Enclosing the natural occupation numbers of H₂BOH

H₂BOH has a symmetric H₂B–O unit in the yz plane, with z pointing from B to O, and H′ turned about z by τ from the +y side. It has B–H = 1.21 Å, B–O = 1.35 Å, O–H′ = 0.97 Å, ∠HBO = 119°, ∠BOH′ = 113° and τ = 0°. Ĥ is the Coulomb Hamiltonian of 8 electrons (8 more are frozen) in 8 orbitals: 5a′² 6a′² 1a″² 7a′² of Hartree–Fock (RHF) in cc-pVDZ, and the span of their 4 most occupied MP2 natural virtuals. Its rounded integrals define a finite-basis problem, not the continuum one. Energies are in mEh, with totals counted from E(RHF) = −101.332 Eh. The Fock levels are 5a′ −648 (49% on O), 6a′ −573, 1a″ −540 (88% on O), 7a′ −457 (51% on H), 2a″ 587, 8a′ 598 (55% on B), 9a′ 626 (56% on B) and 10a′ 1014. Percentages are uncertified weights of orbitals on sets of like atoms and, below, of vectors in excitations i → a of the RHF determinant (only the largest are listed).

ψ is the lowest of 924 ¹A′ states (in Cs), and n₁ ≥ … ≥ n₈ are the eigenvalues of its spin-summed one-electron density matrix. Given sharp floors L under its energy and β under the next level, bound them from the energies E and occupations of trial states φ: configuration interaction truncated by excitation rank. Bounds are rounded outwards. Widths are taken from the printed bounds; other table entries, intermediate steps and diagnostics use unrounded values.

As an exception, sums of occupations come from their rounded bounds. The margin (±) from Weyl's inequality is rounded up.

The second ¹A′ level (82% 7a′ → 8a′), rounded down, is β = 675. A verified Cholesky factorization of Ĥ − β plus a rank-one term proves that only ψ lies below it (this step needs the whole matrix, and is not timed below). A converged Temple bound gives L ≈ −63.42346. By Eckart, the angle between φ and ψ has sin²θ ≤ (E − L)/(β − L). Half of any orbital's occupation is a probability, sin²α, and no measurement separates two states by more than their angle, so α moves by at most θ. By min–max this holds for each n_k.

CISD lies 1.6733 above L, so θ ≤ arcsin √(1.6733/738.423) ≈ 0.04763. Its n₅ = 0.0211 has α = 0.1028, so ψ's lies between 2 sin²(0.1028 − θ) and 2 sin²(0.1028 + θ), in [0.006, 0.045]. Its n₄ = 1.9793 has α = 1.4688, so ψ's lies between 2 sin²(1.4688 − θ) and 2 sin²(1.4688 + θ), in [1.955, 1.995]. Weyl's inequality with the trace distance gives only n₅ = 0.0211 ± 0.0953, which does not even prove it positive. The last column divides by the uncertified true n₅ = 0.0227.
φ | dimension | ms to find φ | E − L | θ ≤ | true θ (uncertified) | n₄ of φ | of ψ | n₅ of φ | of ψ | width/n₅
RHF | 1 | <0.1 | 63.4 | 0.298 | 0.18 | 2 | [1.828, 2] | 0 | [0, 0.172] | 7.6
CISD | 87 | 0.5 | 1.67 | 0.0477 | 0.022 | 1.9793 | [1.955, 1.995] | 0.0211 | [0.006, 0.045] | 1.7
CISDT | 299 | 4 | 1.39 | 0.0434 | 0.020 | 1.9789 | [1.957, 1.993] | 0.0215 | [0.007, 0.043] | 1.6
CISDTQ | 625 | 24 | 0.0187 | 0.00503 | 0.0019 | 1.9777 | [1.9755, 1.9798] | 0.0227 | [0.0206, 0.0249] | 0.19
CISDTQ5 | 837 | 56 | 0.00996 | 0.00368 | 0.0014 | 1.9777 | [1.9760, 1.9792] | 0.0227 | [0.0211, 0.0244] | 0.15
CISDTQ56 | 913 | 70 | 7.03×10⁻⁵ | 0.000309 | 0.00010 | 1.9776 | [1.97751, 1.97778] | 0.0227 | [0.02260, 0.02288] | 0.012

With CISDTQ56's θ ≤ 0.000309:
occupation | φ's natural orbital | in φ | α | in ψ
n₁ | 64% 5a′ | 1.98952 | 1.49833 | [1.98942, 1.98961]
n₂ | 55% 6a′ | 1.98568 | 1.48609 | [1.98557, 1.98579]
n₃ | 83% 7a′ | 1.98154 | 1.47457 | [1.98141, 1.98166]
n₄ | 100% 1a″ | 1.97764 | 1.46487 | [1.97751, 1.97778]
n₅ | 100% 2a″ | 0.02274 | 0.10683 | [0.02260, 0.02288]
n₆ | 43% 8a′ | 0.01759 | 0.09391 | [0.01747, 0.01771]
n₇ | 54% 8a′ | 0.01517 | 0.08721 | [0.01506, 0.01529]
n₈ | 53% 9a′ | 0.01012 | 0.07120 | [0.01003, 0.01021]

The weak occupations, from n₅ on, add up to [0.06516, 0.06609], while 8 less the others gives [0.06516, 0.06609]. Between 0.02 and 1.98, a common rule for choosing active orbitals, lie n₄ to n₅, and provably no others. Lowering L by 0.1 would widen n₅ to [0.0180, 0.0280], by 1 to [0.009, 0.041] and by 10 to [0, 0.098].

Varying B–O, with new orbitals, CISDTQ56 gives:
B–O | E − L | β − L | θ ≤ | n₄ of φ | of ψ | n₅ of φ | of ψ
1.20 Å | 5.07×10⁻⁵ | 723 | 0.000265 | 1.9786 (1a″) | [1.97849, 1.97872] | 0.0220 (2a″) | [0.02188, 0.02211]
1.35 Å | 7.03×10⁻⁵ | 738 | 0.000309 | 1.9776 (1a″) | [1.97751, 1.97778] | 0.0227 (2a″) | [0.02260, 0.02288]
1.60 Å | 0.000105 | 689 | 0.000390 | 1.9756 (1a″) | [1.97542, 1.97578] | 0.0242 (2a″) | [0.02405, 0.02440]
1.80 Å | 6.07×10⁻⁵ | 587 | 0.000322 | 1.9684 (7a′) | [1.96822, 1.96855] | 0.0313 (8a′) | [0.03118, 0.03151]

So n₅ rises at each step from 1.20 Å to 1.80 Å.